Bounds without integrals for an oscillator with a non-polynomial term in three dimensions

(a) A particle in three dimensions has H = −∇² + V with V = r² + 1/(1 + r²) + 10/(1 + r²)² (ħ²/2m = 1). E₀ is its lowest energy. Enclose E₀ between the extremes of local energies.
(b) As in (a), with V = r² + 10/(1 + r²) + 10/(1 + r²)².
(c) As in (a), with V = r² + 16/(1 + r²) + 10/(1 + r²)².

Bounds are rounded outwards (lower ones down, upper ones up). Gaps and percentages come from the rounded numbers as printed.

(a) The ground state has no node, so work among radial states. Here ∇²ψ = ψ″ + 2ψ′/r, with weight r². Put y = 1/(1 + r²) ∈ (0, 1], so that y′ = −2ry², r² = 1/y − 1 and V = 1/y − 1 + y + 10y².

The positive function φ = exp(−∫W dr) has the local energy U = Hφ/φ = V + div W − W², where div W = W′ + 2W/r. Barta's inequality gives E₀ ≥ inf U. If φ has finite energy, its energy is an average of U, so E₀ ≤ sup U too.

With W = r(a + by), U = (1 − a²)/y + a² − 2ab + 3a − 1 + (2ab − b² + b + 1)y + (b² + 2b + 10)y², and inf U is largest near a = 1.00 and b = −1.62. For W = r(1 − 3y/2),
  div W = 3 − 3y/2 − 3y² and W² = 1/y − 4 + 21y/4 − 9y²/4
  U = 6 − 23y/4 + 37y²/4
  U − 3023/592 = 529/592 − 23y/4 + 37y²/4 = (37/4)(y − 23/74)² ≥ 0
so E₀ ≥ 3023/592 > 5.10.

The same form can make sup U small instead. For W = r(7/5 − 16y/5),
  div W = 21/5 − 16y/5 − 32y²/5 and W² = 49/(25y) − 273/25 + 96y/5 − 256y²/25
  U = −24/(25y) + 353/25 − 107y/5 + 346y²/25
  y(47/8 − U) = 24/25 − 1649y/200 + 107y²/5 − 346y³/25 = (y − 1/4)²(2847/200 − 346y/25) + (49/200)(y − 15/28)² ≥ 0
so E₀ ≤ 47/8 < 5.88. Here W → ∞ as r → ∞, so φ decays.

So 5.10 ≤ E₀ ≤ 5.88, a gap of 40% of the zero-point energy (1.93). Numerically (uncertified) E₀ ≈ 5.366. On the same scale the lower bound misses it by 14%, and the upper by 27%.

(b) Put y = 1/(1 + r²) ∈ (0, 1], so that y′ = −2ry², r² = 1/y − 1 and V = 1/y − 1 + 10y + 10y².

With W = r(a + by), U = (1 − a²)/y + a² − 2ab + 3a − 1 + (2ab − b² + b + 10)y + (b² + 2b + 10)y², and inf U is largest near a = 1.00 and b = −2.82. For W = r(1 − 3y),
  div W = 3 − 3y − 6y² and W² = 1/y − 7 + 15y − 9y²
  U = 9 − 8y + 13y²
  U − 101/13 = 16/13 − 8y + 13y² = 13(y − 4/13)² ≥ 0
so E₀ ≥ 101/13 > 7.76.

The same form can make sup U small instead. For W = r(3/2 − 11y/2),
  div W = 9/2 − 11y/2 − 11y² and W² = 9/(4y) − 75/4 + 187y/4 − 121y²/4
  U = −5/(4y) + 89/4 − 169y/4 + 117y²/4
  y(437/50 − U) = 5/4 − 1351y/100 + 169y²/4 − 117y³/4 = (y − 1/5)²(593/20 − 117y/4) + (9/10)(y − 4/15)² ≥ 0
so E₀ ≤ 437/50 = 8.74. Here W → ∞ as r → ∞, so φ decays.

So 7.76 ≤ E₀ ≤ 8.74, a gap of 52% of the zero-point energy (1.88). Numerically (uncertified) E₀ ≈ 7.999. On the same scale the lower bound misses it by 13%, and the upper by 39%.

(c) Put y = 1/(1 + r²) ∈ (0, 1], so that y′ = −2ry², r² = 1/y − 1 and V = 1/y − 1 + 16y + 10y².

With W = r(a + by), U = (1 − a²)/y + a² − 2ab + 3a − 1 + (2ab − b² + b + 16)y + (b² + 2b + 10)y², and inf U is largest near a = 1.00 and b = −3.51. For W = r(1 − 7y/2),
  div W = 3 − 7y/2 − 7y² and W² = 1/y − 8 + 77y/4 − 49y²/4
  U = 10 − 27y/4 + 61y²/4
  U − 37/4 = 3/4 − 27y/4 + 61y²/4 = (243/16)(y − 2/9)² + y²/16 ≥ 0
so E₀ ≥ 37/4 = 9.25.

The same form can make sup U small instead. For W = r(3/2 − 27y/4),
  div W = 9/2 − 27y/4 − 27y²/2 and W² = 9/(4y) − 45/2 + 1053y/16 − 729y²/16
  U = −5/(4y) + 26 − 905y/16 + 673y²/16
  y(41/4 − U) = 5/4 − 63y/4 + 905y²/16 − 673y³/16 = (1 − y)[(841/20)(y − 5/29)² + y²/80] ≥ 0
so E₀ ≤ 41/4 = 10.25. Here W → ∞ as r → ∞, so φ decays.

So 9.25 ≤ E₀ ≤ 10.25, a gap of 53% of the zero-point energy (1.87). Numerically (uncertified) E₀ ≈ 9.424. On the same scale the lower bound misses it by 9.3%, and the upper by 44%.